Boundary terms in a cluster bound for the t–J–V model on the square lattice of columnar dimers at n = 1/3

Spin-½ electrons move on an infinite two-dimensional lattice with sites A and B in each cell, and the operators c are projected so that no site is doubly occupied. Each cell's bonds, with the far end's cell offset in brackets, are of three types:
  α (dimers): A–B, with t = 1, V = 1, J = 0.3
  β (between dimers): B–A(1,0), with t = 0.8, V = 0.8, J = 0.19
  γ (between dimers): A–A(0,1), B–B(0,1), with t = 0.8, V = 0.8, J = 0.19
Each site has four bonds.

  H = Σ_bonds [−t T_ij + V n_i n_j + J(S_i·S_j − (1/4) n_i n_j)],

with T_ij = Σ_σ (c†_iσ c_jσ + h.c.), n_i = n_i↑ + n_i↓ and S_i the spin at i. There are n = 1/3 electrons per site, or 2/3 per cell, and e is the ground-state energy per site.

Take the cluster A00 B00 A01 B01 A02 B02 A11, with sites numbered 1 to 7 in that order. Sites are named by position, so B10 is site B of cell (1,0). Which equalities between the means of equivalent operators raise its lower bound on e most, starting from equal weights?

Bounds are rounded outwards (lower ones down, upper ones up). Gaps and percentages come from the printed numbers.

Averaging a ground state over the lattice's symmetries keeps its energy and gives equivalent terms equal means. All sites are equivalent. So if a cluster operator h has the same total coefficient, for each type of term, as one cell of H − μ Σ n_i, then 2e − (2/3)μ = ⟨h⟩, which is at least the lowest level λ of h over all sectors of particle number and Sᶻ. Each bound has its own best μ, and a cluster's means refer to a mixture of the lowest states of h with the right density. The cluster has the bonds α 12 34 56, β 47, γ 13 24 35 46. Equal weights give
  h = −(1/3)(T_12 + T_34 + T_56) − 0.8 T_47 − 0.4(T_13 + T_24 + T_35 + T_46) + 0.1(S_1·S_2 + S_3·S_4 + S_5·S_6) + (37/120)(n_1 n_2 + n_3 n_4 + n_5 n_6) + 0.19 S_4·S_7 + 0.7525 n_4 n_7 + 0.095(S_1·S_3 + S_2·S_4 + S_3·S_5 + S_4·S_6) + (301/800)(n_1 n_3 + n_2 n_4 + n_3 n_5 + n_4 n_6) − μ[(2/7)(n_1 + n_2 + n_3 + n_4 + n_5 + n_6 + n_7)],
and e ≥ −0.8640 at μ ≈ −0.25. The largest sector has 210 states. Some of the means that should agree are (uncertified)
  T_12 0.517, T_34 0.369;
  S_1·S_2 −0.013, S_3·S_4 −0.087;
  n_1 n_2 0.019, n_3 n_4 0.119;
  T_13 0.552, T_24 0.403;
  S_1·S_3 −0.005, S_2·S_4 −0.034;
  n_1 n_3 0.036, n_2 n_4 0.064;
  n_1 0.364, n_2 0.239, n_3 0.327, n_4 0.443, n_7 0.356.

Upper bounds come from trial states. Uncorrelated sites, filled at random, have energy about 0.1768. A Fermi sea with one fixed spin direction on each site (a net spin of 0.17 per site) gives e ≤ −0.5138. Separate strips holding 7/8 of the bonds, in matrix-product states of bond dimension 120, give e ≤ −0.5639. A gap is the distance from a lower bound to −0.5639, relative to the energy 0.1768 + 0.5639 = 0.7407 gained over the uncorrelated sites.

If operators F and G are equivalent in the lattice, a multiple of F − G may be added to h, and the best one forces ⟨F⟩ = ⟨G⟩. Below, operators are averaged over the permutations generated by (1 5)(2 6). We write S_ij = ½ c†_i σ c_j + h.c. (σ being the Pauli matrices). For the five types of operator whose means disagree most, among simple ones on up to three orbitals, imposing just the most violated relation gives
  n_4 − n_2, with mean 0.204: e ≥ −0.8463;
  n_4 T_13 − n_2 T_13, with mean 0.177: e ≥ −0.8299;
  T_13 − T_24, with mean 0.149: e ≥ −0.8535;
  T_12 − T_34, with mean 0.148: e ≥ −0.8520;
  T_15 − T_26, with mean 0.147: e ≥ −0.8609.
Each step below makes such trials and keeps the best, reoptimizing all coefficients. An arrow is a translation, and ~ another symmetry.
step | F | G | their sites | ⟨F⟩, ⟨G⟩ before | both after | lower bound | its rise as a share of the starting gap
1 | n_4 T_13 | n_2 T_13 | B01 A00 A01 ~ B00 A00 A01 | 0.236, 0.059 | 0.142 | −0.8299 | 11%
2 | n_4 T_12 | n_1 T_34 | B01 A00 B00 ~ A00 A01 B01 | 0.169, 0.101 | 0.137 | −0.8225 | 2.5%
3 | T_13 | T_24 | A00 A01 ~ B00 B01 | 0.559, 0.434 | 0.476 | −0.8133 | 3.1%
4 | T_12 | T_34 | A00 B00 → A01 B01 | 0.571, 0.471 | 0.526 | −0.8076 | 1.9%
5 | n_4 | n_7 | B01 ~ A11 | 0.362, 0.265 | 0.338 | −0.8041 | 1.2%
6 | S_1·S_35 | S_2·S_46 | A00 A01 A02 ~ B00 B01 B02 | −0.003, −0.039 | −0.029 | −0.8006 | 1.2%
7 | T_23 | T_14 | B00 A01 ~ A00 B01 | 0.391, 0.356 | 0.371 | −0.7997 | 0.3%
8 | S_3·S_16 | S_4·S_16 | A01 A00 B02 ~ B01 A00 B02 | −0.049, −0.077 | −0.067 | −0.7952 | 1.5%
9 | n_4 | n_2 | B01 → B00 | 0.344, 0.320 | 0.338 | −0.7943 | 0.3%

At step 3 the largest mismatch, 0.191 between T_15 and T_26, would have gained 0.0037, against 0.0092 for the one kept. Steps 1, 2, 6, 7 and 8 bring in operators that h did not contain. Rounded to three decimals, the final certificate, at μ = −0.037, adds to h
  0.379(n_4 T_13 − n_2 T_13) + 0.464(n_4 T_12 − n_1 T_34) + 0.543(T_13 − T_24) + 0.305(T_12 − T_34) + 0.143(n_4 − n_7) + 0.108(S_1·S_35 − S_2·S_46) + 0.253(T_23 − T_14) + 0.533(S_3·S_16 − S_4·S_16) + 0.135(n_4 − n_2).
With 0, 1, 2, … electrons the lowest levels are about 0.00, −1.30, −1.564, −1.564, −1.48, −1.06, −0.24, 2.89. The proved minimum gives e ≥ [−1.5641 − 0.037 × 2/3]/2 ≥ −0.7944. A separate certificate, not shown, has less rounded coefficients, and its own minimum over all particle numbers gives −0.7943.

Optimizing the weights of H's terms imposes 10 relations and gives −0.8019. Whole families add to that:
family | more relations | lower bound | share of that gap closed
+ n_k T_ij | 19 | −0.7913 | 4.5%
+ S_k·S_ij | 19 | −0.7920 | 4.2%
+ T_ij | 2 | −0.7940 | 3.3%
+ n_i n_j | 2 | −0.7984 | 1.5%
+ n_k S_i·S_j | 19 | −0.7992 | 1.1%
+ S_i·S_j | 2 | −0.8007 | 0.5%
+ n_k n_i n_j | 7 | −0.8011 | 0.3%
+ the families on up to two orbitals together | 6 | −0.7933 | 3.6%
+ the families on up to three orbitals together | 70 | −0.7887 | 5.5%
The single families' largest mismatches at the optimized weights are n_2 T_36 0.136 against n_1 T_45 0.084; S_1·S_45 −0.024 against S_2·S_36 −0.058; T_23 0.425 against T_14 0.336; n_1 n_4 0.116 against n_2 n_3 0.097; n_2 S_3·S_6 −0.011 against n_1 S_4·S_5 −0.015; S_1·S_5 0.008 against S_2·S_6 −0.014; n_1 n_4 n_5 0.033 against n_2 n_3 n_6 0.023.
The last row took 4 s from a warm start, and the nine chosen relations reach 93% of its gain over their starting point.

The gap 0.2248 of the best bound splits among the terms of H by the difference of their uncertified means:
term | coefficient per site | mean in the bound | in the best trial state | part of the gap
T_ij on β bonds | −0.4 | 0.551 | 0.159 | 0.157
n_i n_j on β bonds | 301/800 | 0.052 | 0.094 | 0.016
T_ij on γ bonds | −0.8 | 0.468 | 0.413 | 0.044
n_i n_j on γ bonds | 0.7525 | 0.061 | 0.067 | 0.005
Five smaller terms, not listed, make up 0.003.

Result: −0.7887 ≤ e ≤ −0.5639, a gap of 30%. The lower bound comes from adding the families on up to three orbitals together, by a separate certificate that is not shown. The best mean-field energy found, −0.5138, is too high by 0.0501 to 0.2749.